A lower bound worked in full for formyl chloride (CHOCl) with C–Cl at 2.1 Å, (4e, 4o)

The model geometry is planar Cs, with these bond lengths in Å: C–Cl 1.77; C–O 1.18; C–H 1.11. Angles: O–C–Cl 124°, H–C–Cl 110°. From there C–Cl is set to 2.1 Å, the pieces moving rigidly. H is the Coulomb Hamiltonian of 4 electrons in the 4 natural orbitals of a ¹A′ CASSCF/cc-pVDZ solution, with 14 inner orbitals (12 a′, 2 a″) kept full.

Orbitals (Cs labels; main atomic weights):
1 (a′): σ(C–Cl); Cl 3p 63%, C 2p 25%
2 (a″): π(C–O); O 2p 63%, C 2p 36%
3 (a″): π*(C–O); C 2p 61%, O 2p 36%
4 (a′): σ*(C–Cl); C 2p 36%, Cl 3p 33%

With E_pq = Σ_σ a†_pσ a_qσ, and leaving out the constant energy of the nuclei and inner orbitals, H = Σ h_pq E_pq + ½ Σ (pq|rs)(E_pq E_rs − δ_qr E_ps). The integrals below, rounded to whole millihartrees (mEh), define this finite model, whose lower bounds say nothing about the continuum. Those not related to them by permutation symmetry are zero.
h₁₁ = −1617, h₂₂ = −1762, h₃₃ = −1384, h₄₄ = −1338, h₁₄ = −184, h₂₃ = 4
(11|11) = 486, (22|22) = 593, (33|33) = 598, (44|44) = 511, (11|22) = 286, (11|33) = 324, (11|44) = 473, (22|33) = 573, (22|44) = 352, (33|44) = 400
(12|12) = 6, (13|13) = 13, (14|14) = 147, (23|23) = 182, (24|24) = 10, (34|34) = 21
(11|14) = 7, (11|23) = 59, (12|13) = 9, (12|24) = 7, (12|34) = 10, (13|24) = 9, (13|34) = 16, (14|22) = 98, (14|23) = 34, (14|33) = 120, (14|44) = 66, (22|23) = −101, (23|33) = −53, (23|44) = 63, (24|34) = 11

Enclose its lowest singlet energy E by a trial state and a certificate short enough to check.

Energy bounds are rounded outwards (lower ones down, upper ones up), and floors on eigenvalues and the certificate's constant are rounded down. Gaps come from the printed energies.

The determinant Φ with occupations |2200⟩ has E₀ = 2h₁₁ + 2h₂₂ + (11|11) + (22|22) + 4(11|22) − 2(12|12) = −4547. These orthogonal functions have its spin:
E₃₂²Φ/2, with coupling to Φ (23|23) = 182, lies −2h₂₂ + 2h₃₃ − (22|22) + (33|33) − 4(11|22) + 4(11|33) + 2(12|12) − 2(13|13) = 899 above it
E₄₁²Φ/2, with coupling to Φ (14|14) = 147, lies −2h₁₁ + 2h₄₄ − (11|11) + (44|44) − 4(11|22) + 4(22|44) + 2(12|12) − 2(24|24) = 839 above it
E₃₁²E₄₂²Φ/4, with coupling to Φ 0
E₃₂E₄₁Φ, with squared norm 4 and coupling to Φ −2(13|24) + 4(14|23) = 118
On Φ and these, H − E₀ has the lower triangle [0; 182, 899; 147, 0, 839; 0, 147, 182, 1770; 118, 116, 116, 118, 4632]. The coefficients 1, −0.19, −0.17, 0.03, −0.02 give E ≤ −4547 − 65.7166/1.0675 ≤ −4608.56. Full CI, which is numerically exact, gives E ≤ −4609.573, so the correlation energy E₀ − E is 62.573 mEh.

On 4 electrons, H is a sum over pairs of K = (h + h′)/3 + v, where h and h′ act on the pair's two electrons and v is their repulsion. A singlet has on average 3 singlet and 3 triplet pairs. Each costs at least K's lowest eigenvalue for its spin (the D condition). The normalized pair 11 has 2×(−1617)/3 + 486 = −592.0, and 12 has (−1617 − 1762)/3 + 286 ± 6. Here are K's blocks, as rounded lower triangles, each with a floor on its eigenvalues that was proved by exact elimination.
Singlet 11, 14, 22, 23, 33, 44: [−592.0; −76.8, −365.0; 6.0, 9.9, −581.7; 12.7, 19.0, −140.9, −293.7; 13.0, 22.6, 182.0, −73.1, −324.7; 147.0, 6.6, 10.0, 15.6, 21.0, −381.0] ≥ −699.1
Singlet 12, 13, 24, 34: [−834.3; 69.3, −663.3; 43.7, 44.0, −671.3; 43.0, 74.7, 75.3, −486.3] ≥ −863.1
Triplet 12, 13, 24, 34: [−846.3; 51.3, −689.3; −29.7, −24.0, −691.3; −25.0, −42.7, 53.3, −528.3] ≥ −864.6
Triplet 14, 23: [−659.0; 1.0, −657.7] ≥ −659.6
So E ≥ −3×863.1 − 3×864.6 = −5183.1, a gap of 917% of the correlation energy.

Holes give the Q condition. The full shell has the Fock elements F₁₁ = −1617 + 486 + 2×286 − 6 + 2×324 − 13 + 2×473 − 147 = 869, F₂₂ = −1762 + 593 + 2×286 − 6 + 2×573 − 182 + 2×352 − 10 = 1055, F₃₃ = −1384 + 598 + 2×324 − 13 + 2×573 − 182 + 2×400 − 21 = 1592, F₄₄ = −1338 + 511 + 2×473 − 147 + 2×352 − 10 + 2×400 − 21 = 1445, F₁₄ = 302 and F₂₃ = 74, and the energy tr(h + F) = −1140. Its 4 holes have −F for h and the same repulsion, and form 3 singlet and 3 triplet pairs.
Singlet 11, 14, 22, 23, 33, 44: [−93.3; −132.5, −151.3; 6.0, 9.9, −110.3; 12.7, 19.0, −177.7, −127.3; 13.0, 22.6, 182.0, −109.8, −463.3; 147.0, −49.0, 10.0, 15.6, 21.0, −452.3] ≥ −549.5
Singlet 12, 13, 24, 34: [−349.3; 43.3, −483.3; 4.3, 44.0, −471.3; 43.0, 35.3, 49.3, −591.3] ≥ −616.3
Triplet 12, 13, 24, 34: [−361.3; 25.3, −509.3; 9.7, −24.0, −491.3; −25.0, −3.3, 27.3, −633.3] ≥ −641.0
Triplet 14, 23: [−445.3; 1.0, −491.3] ≥ −491.4
So E ≥ −1140 − 3×616.3 − 3×641.0 = −4911.9, a gap of 483%.

Subtracting squares first does better. Let γ_pq = ⟨E_pq⟩ and Γ_pq,rs = Σ_στ ⟨a†_pσ a†_qτ a_sτ a_rσ⟩ = Γ_qp,sr = Γ_rs,pq in a real state, so that ⟨H⟩ = Σ h_pq γ_pq + ½ Σ (pr|qs) Γ_pq,rs. ‖B‖² is ⟨B†B⟩ summed over any spin components, P†_pq = a†_p↑a†_q↓ + a†_q↑a†_p↓ (one term if p = q), and σ_pq = a†_p σ a_q with Pauli's matrices.
s₁ = ‖P†₂₂ − 0.49P†₂₃ + 0.17P†₃₃‖² = 1.5091 − 1.2401γ₂₂ − 0.269γ₃₃ + 1.1466γ₂₃ + 0.5Γ₂₂,₂₂ + 0.2401Γ₂₃,₂₃ + 0.2401Γ₂₃,₃₂ + 0.01445Γ₃₃,₃₃ − 0.98Γ₂₂,₂₃ + 0.17Γ₂₂,₃₃ − 0.1666Γ₂₃,₃₃
s₂ = ‖P†₁₁ − 0.46P†₁₄ + 0.15P†₄₄‖² = 1.4457 − 1.2116γ₁₁ − 0.2341γ₄₄ + 1.058γ₁₄ + 0.5Γ₁₁,₁₁ + 0.2116Γ₁₄,₁₄ + 0.2116Γ₁₄,₄₁ + 0.01125Γ₄₄,₄₄ − 0.92Γ₁₁,₁₄ + 0.15Γ₁₁,₄₄ − 0.138Γ₁₄,₄₄
s₃ = ‖E₁₄ + 0.55E₂₃ + 0.2E₄₁ + 0.16E₃₂‖² = 0.04γ₁₁ + 0.0256γ₂₂ + 0.3025γ₃₃ + γ₄₄ + 1.04Γ₁₄,₄₁ + 0.3281Γ₂₃,₃₂ + 0.4Γ₁₁,₄₄ + 0.54Γ₁₂,₄₃ + 1.164Γ₁₃,₄₂ + 0.176Γ₂₂,₃₃
s₄ = ‖E₂₃ − 0.57E₁₄ + 0.16E₃₂ − 0.04E₄₁‖² = 0.0016γ₁₁ + 0.0256γ₂₂ + γ₃₃ + 0.3249γ₄₄ + 0.3265Γ₁₄,₄₁ + 1.0256Γ₂₃,₃₂ + 0.0456Γ₁₁,₄₄ − 0.2624Γ₁₂,₄₃ − 1.1528Γ₁₃,₄₂ + 0.32Γ₂₂,₃₃
s₅ = ‖E₂₁ + 0.93E₃₄ + 0.62E₂₄‖² = γ₁₁ + 1.2493γ₄₄ + 1.24γ₁₄ + Γ₁₂,₂₁ + 0.3844Γ₂₄,₄₂ + 0.8649Γ₃₄,₄₃ + 1.24Γ₁₂,₂₄ + 1.86Γ₁₃,₂₄ + 1.1532Γ₂₄,₄₃
s₆ = ‖E₁₃ + 0.5E₁₂‖² = 0.25γ₂₂ + γ₃₃ + γ₂₃ + 0.25Γ₁₂,₂₁ + Γ₁₃,₃₁ + Γ₁₂,₃₁
s₇ = ‖σ₁₄ + 0.23σ₂₃ − 0.18σ₄₁ − 0.09σ₃₂‖² = 0.0972γ₁₁ + 0.0243γ₂₂ + 0.1587γ₃₃ + 3γ₄₄ − 2.0648Γ₁₄,₁₄ − 1.0324Γ₁₄,₄₁ − 0.122Γ₂₃,₂₃ − 0.061Γ₂₃,₃₂ + 1.08Γ₁₁,₄₄ + 0.5256Γ₁₂,₃₄ + 0.2628Γ₁₂,₄₃ − 0.9848Γ₁₃,₂₄ − 0.4924Γ₁₃,₄₂ + 0.1242Γ₂₂,₃₃
s₈ = ‖P†₂₃ + 0.47P†₂₂ + 0.14P†₃₃‖² = 2.2405 − 1.2209γ₂₂ − 1.0196γ₃₃ − 1.22γ₂₃ + 0.11045Γ₂₂,₂₂ + Γ₂₃,₂₃ + Γ₂₃,₃₂ + 0.0098Γ₃₃,₃₃ + 0.94Γ₂₂,₂₃ + 0.0658Γ₂₂,₃₃ + 0.28Γ₂₃,₃₃
s₉ = ‖E₂₄ − 0.43E₃₄ − 0.22E₂₁‖² = 0.0484γ₁₁ + 1.1849γ₄₄ − 0.44γ₁₄ + 0.0484Γ₁₂,₂₁ + Γ₂₄,₄₂ + 0.1849Γ₃₄,₄₃ − 0.44Γ₁₂,₂₄ + 0.1892Γ₁₃,₂₄ − 0.86Γ₂₄,₄₃
s₁₀ = ‖P†₁₄ + 0.44P†₁₁ + 0.13P†₄₄‖² = 2.2105 − 1.1936γ₁₁ − 1.0169γ₄₄ − 1.14γ₁₄ + 0.0968Γ₁₁,₁₁ + Γ₁₄,₁₄ + Γ₁₄,₄₁ + 0.00845Γ₄₄,₄₄ + 0.88Γ₁₁,₁₄ + 0.0572Γ₁₁,₄₄ + 0.26Γ₁₄,₄₄

In ⟨H⟩ − 310.1s₁ − 198.1s₂ − 147s₃ − 85s₄ − 17s₅ − 15.6s₆ − 28s₇ − 14.1s₈ − 17s₉ − 3s₁₀, these coefficients change:
constant: −1.5091×310.1 − 1.4457×198.1 − 2.2405×14.1 − 2.2105×3 ≥ −792.59
γ₁₁: −1617 + 1.2116×198.1 − 0.04×147 − 0.0016×85 − 17 − 0.0972×28 − 0.0484×17 + 1.1936×3 ≈ −1399.96
γ₂₂: −1762 + 1.2401×310.1 − 0.0256×147 − 0.0256×85 − 0.25×15.6 − 0.0243×28 + 1.2209×14.1 ≈ −1370.75
γ₃₃: −1384 + 0.269×310.1 − 0.3025×147 − 85 − 15.6 − 0.1587×28 + 1.0196×14.1 ≈ −1435.72
γ₄₄: −1338 + 0.2341×198.1 − 147 − 0.3249×85 − 1.2493×17 − 3×28 − 1.1849×17 + 1.0169×3 ≈ −1588.57
γ₁₄: −368 − 1.058×198.1 − 1.24×17 + 0.44×17 + 1.14×3 ≈ −587.77
γ₂₃: 8 − 1.1466×310.1 − 15.6 + 1.22×14.1 ≈ −345.96
Γ₁₁,₁₁: 243 − 0.5×198.1 − 0.0968×3 ≈ 143.66
Γ₁₂,₂₁: 6 − 17 − 0.25×15.6 − 0.0484×17 ≈ −15.72
Γ₁₃,₃₁: 13 − 15.6 = −2.6
Γ₁₄,₁₄: 473 − 0.2116×198.1 + 2.0648×28 − 3 ≈ 485.9
Γ₁₄,₄₁: 147 − 0.2116×198.1 − 1.04×147 − 0.3265×85 + 1.0324×28 − 3 ≈ −49.64
Γ₂₂,₂₂: 296.5 − 0.5×310.1 − 0.11045×14.1 ≈ 139.89
Γ₂₃,₂₃: 573 − 0.2401×310.1 + 0.122×28 − 14.1 ≈ 487.86
Γ₂₃,₃₂: 182 − 0.2401×310.1 − 0.3281×147 − 1.0256×85 + 0.061×28 − 14.1 ≈ −40.25
Γ₂₄,₄₂: 10 − 0.3844×17 − 17 ≈ −13.53
Γ₃₃,₃₃: 299 − 0.01445×310.1 − 0.0098×14.1 ≈ 294.38
Γ₃₄,₄₃: 21 − 0.8649×17 − 0.1849×17 ≈ 3.15
Γ₄₄,₄₄: 255.5 − 0.01125×198.1 − 0.00845×3 ≈ 253.25
Γ₁₁,₁₄: 14 + 0.92×198.1 − 0.88×3 ≈ 193.61
Γ₁₁,₄₄: 147 − 0.15×198.1 − 0.4×147 − 0.0456×85 − 1.08×28 − 0.0572×3 ≈ 24.2
Γ₁₂,₂₄: 14 − 1.24×17 + 0.44×17 = 0.4
Γ₁₂,₃₁: 18 − 15.6 = 2.4
Γ₁₂,₃₄: 18 − 0.5256×28 ≈ 3.28
Γ₁₂,₄₃: 68 − 0.54×147 + 0.2624×85 − 0.2628×28 ≈ 3.57
Γ₁₃,₂₄: 20 − 1.86×17 + 0.9848×28 − 0.1892×17 ≈ 12.74
Γ₁₃,₄₂: 68 − 1.164×147 + 1.1528×85 + 0.4924×28 ≈ 8.67
Γ₁₄,₄₄: 132 + 0.138×198.1 − 0.26×3 ≈ 158.56
Γ₂₂,₂₃: −202 + 0.98×310.1 − 0.94×14.1 ≈ 88.64
Γ₂₂,₃₃: 182 − 0.17×310.1 − 0.176×147 − 0.32×85 − 0.1242×28 − 0.0658×14.1 ≈ 71.81
Γ₂₃,₃₃: −106 + 0.1666×310.1 − 0.28×14.1 ≈ −58.29
Γ₂₄,₄₃: 22 − 1.1532×17 + 0.86×17 ≈ 17.02
Sharing each, unrounded, among its equal moments gives new integrals, and a new K.
Singlet 11, 14, 22, 23, 33, 44: [−645.99; −1.63, −559.92; 6.00, 9.90, −634.05; 12.73, 19.00, −18.86, −487.88; 13.00, 22.63, 71.81, −122.76, −368.38; 24.20, −26.42, 10.00, 15.56, 21.00, −552.56] ≥ −653.85
Singlet 12, 13, 24, 34: [−653.29; 2.54, −623.83; 0.24, 10.70, −647.98; 3.42, 38.04, 13.85, −604.94] ≥ −653.86
Triplet 12, 13, 24, 34: [−621.85; 0.14, −618.63; 0.16, 2.04, −620.91; −0.14, −6.04, −3.17, −611.25] ≥ −622.20
Triplet 14, 23: [−460.64; 1.00, −407.37] ≥ −460.66
So E ≥ −792.59 − 3×653.86 − 3×622.20 = −4620.77, a gap of 18%, and with the short trial state −4620.77 ≤ E ≤ −4608.56.

What each square buys, with the weights optimized afresh each time:
square | E ≥ with those up to it | E ≥ with all but it
s₁ | −4833 | −4845
s₂ | −4680.2 | −4739.1
s₃ | −4659.8 | −4667.9
s₄ | −4635.4 | −4628.1
s₅ | −4631.6 | −4631.2
s₆ | −4627.1 | −4626.6
s₇ | −4624.7 | −4626.1
s₈ | −4620.9 | −4624.7
s₉ | −4619.8 | −4620.9
s₁₀ | −4619.6 | −4619.8

A semidefinite program over all squares of aa, a†a† and a†a (DQG) certifies −4611.245 (a gap of 2.7%, in 0.02 s). Adding T1 and T2′, the sums of two squares of cubic operators whose three-electron terms cancel, gives −4609.606 (a gap of 0.053%, in 0.04 s).